Tsirelson's bound for a Bell operator with 3 + 3 observables

Hermitian operators Aᵢ on one system and Bⱼ on another all square to 1. Let E₀ be the least mean of H over all such operators and all states. Does the bound for numbers ±1 still hold?
  (a) H = A₁(3B₁ + 2B₂) + A₂(B₁ + B₂ − B₃) + A₃(B₂ + 2B₃)
  (b) H = A₁(B₁ + B₂) + A₂(B₁ + B₂ + B₃) + A₃(B₂ − B₃)
  (c) H = A₁(B₁ + 2B₂) + A₂(B₁ − 2B₂ + 2B₃) + A₃(B₂ − 2B₃)
  (d) H = A₁(B₁ + 2B₂) + A₂(B₁ − 2B₂ − B₃) + A₃(B₂ + B₃)

Bounds are rounded outwards (lower ones down, upper ones up). Percentages come from the rounded numbers as printed.

(a) Write H = Σ AᵢCᵢ. With numbers ±1, the best A's give −Σ|Cᵢ|, and B₁ = 1 loses nothing. The signs of the B's give Σ|Cᵢ| = 9 for +++, 9 for ++−, 3 for +−+, 5 for +−−. So classically H ≥ −9.

For operators, with braces for anticommutators,
  C₁² = 13 + 6{B₁, B₂}
  C₂² = 3 + {B₁, B₂} − {B₁, B₃} − {B₂, B₃}
  C₃² = 5 + 2{B₂, B₃}
Weights are chosen roughly in proportion to 1/√⟨Cᵢ²⟩ at a numerical minimum of ⟨H⟩. The anticommutators cancel or fit into squares: W = C₁² + 2C₂² + 2C₃² = 29 + 8{B₁, B₂} − 2{B₁, B₃} + 2{B₂, B₃} = 46 − [(2B₁ − 2B₂ + B₃)² + 4(B₁ − B₂)²] ≤ 46. As ⟨AᵢCᵢ⟩² ≤ ⟨Cᵢ²⟩, Cauchy–Schwarz gives ⟨H⟩² ≤ (1 + 1/2 + 1/2)·46 = 92, and E₀ ≥ −2√23 ≥ −9.5917.

In a singlet, spin components along unit vectors a and b have the mean product −a·b, so an Aᵢ along Cᵢ gives minus its length. With Pauli matrices Z and X, take B₁ = Z, B₂ = (12/13)Z + (5/13)X, B₃ = −(5/13)Z + (12/13)X. Then
  C₁ = (63/13)Z + (10/13)X, of length √4069/13
  C₂ = (30/13)Z − (7/13)X, of length √949/13
  C₃ = (2/13)Z + (29/13)X, of length √5
and ⟨H⟩ ≤ −9.5125, which breaks the classical bound.

Hence −9.5917 ≤ E₀ ≤ −9.5125, a gap of 15% of the trial state's violation of the classical bound (9.5125 − 9 = 0.5125).

(b) The signs of the B's give Σ|Cᵢ| = 5 for +++, 5 for ++−, 3 for +−+, 1 for +−−. So classically H ≥ −5.

For operators,
  C₁² = 2 + {B₁, B₂}
  C₂² = 3 + {B₁, B₂} + {B₁, B₃} + {B₂, B₃}
  C₃² = 2 − {B₂, B₃}
Then W = 3C₁² + 2C₂² + 4C₃² = 20 + 5{B₁, B₂} + 2{B₁, B₃} − 2{B₂, B₃} = 31 − [(−2B₁ + 2B₂ + B₃)² + (B₁ − B₂)²] ≤ 31. So ⟨H⟩² ≤ (1/3 + 1/2 + 1/4)·31 = 403/12, and E₀ ≥ −5.7952.

Take B₁ = Z, B₂ = (12/13)Z + (5/13)X, B₃ = (3/5)Z − (4/5)X. Then
  C₁ = (25/13)Z + (5/13)X, of length 5√26/13
  C₂ = (164/65)Z − (27/65)X, of length √1105/13
  C₃ = (21/65)Z + (77/65)X, of length 7√130/65
and ⟨H⟩ ≤ −5.7460, which breaks the classical bound.

Hence −5.7952 ≤ E₀ ≤ −5.7460, a gap of 6.6% of the trial state's violation of the classical bound (5.746 − 5 = 0.746).

(c) The signs of the B's give Σ|Cᵢ| = 5 for +++, 9 for ++−, 9 for +−+, 3 for +−−. So classically H ≥ −9.

For operators,
  C₁² = 5 + 2{B₁, B₂}
  C₂² = 9 − 2{B₁, B₂} + 2{B₁, B₃} − 4{B₂, B₃}
  C₃² = 5 − 2{B₂, B₃}
Then W = 6C₁² + 3C₂² + 4C₃² = 77 + 6{B₁, B₂} + 6{B₁, B₃} − 20{B₂, B₃} = 119 − [2(B₁ − 3B₂ − 3B₃)² + 2(B₂ + B₃)²] ≤ 119. So ⟨H⟩² ≤ (1/6 + 1/3 + 1/4)·119 = 357/4, and E₀ ≥ −√357/2 ≥ −9.4473.

Take B₁ = Z, B₂ = X, B₃ = (5/13)Z − (12/13)X. Then
  C₁ = Z + 2X, of length √5
  C₂ = (23/13)Z − (50/13)X, of length √3029/13
  C₃ = −(10/13)Z + (37/13)X, of length √1469/13
and ⟨H⟩ ≤ −9.4179, which breaks the classical bound.

Hence −9.4473 ≤ E₀ ≤ −9.4179, a gap of 7.0% of the trial state's violation of the classical bound (9.4179 − 9 = 0.4179).

(d) The signs of the B's give Σ|Cᵢ| = 7 for +++, 3 for ++−, 3 for +−+, 7 for +−−. So classically H ≥ −7.

For operators,
  C₁² = 5 + 2{B₁, B₂}
  C₂² = 6 − 2{B₁, B₂} − {B₁, B₃} + 2{B₂, B₃}
  C₃² = 2 + {B₂, B₃}
Then W = 3C₁² + 2C₂² + 3C₃² = 33 + 2{B₁, B₂} − 2{B₁, B₃} + 7{B₂, B₃} = 48 − [(B₁ − 2B₂ + 2B₃)² + 3(B₂ − B₃)²] ≤ 48. So ⟨H⟩² ≤ (1/3 + 1/2 + 1/3)·48 = 56, and E₀ ≥ −2√14 ≥ −7.4834.

Take B₁ = Z, B₂ = X, B₃ = −(5/13)Z + (12/13)X. Then
  C₁ = Z + 2X, of length √5
  C₂ = (18/13)Z − (38/13)X, of length 2√442/13
  C₃ = −(5/13)Z + (25/13)X, of length 5√26/13
and ⟨H⟩ ≤ −7.4316, which breaks the classical bound.

Hence −7.4834 ≤ E₀ ≤ −7.4316, a gap of 12% of the trial state's violation of the classical bound (7.4316 − 7 = 0.4316).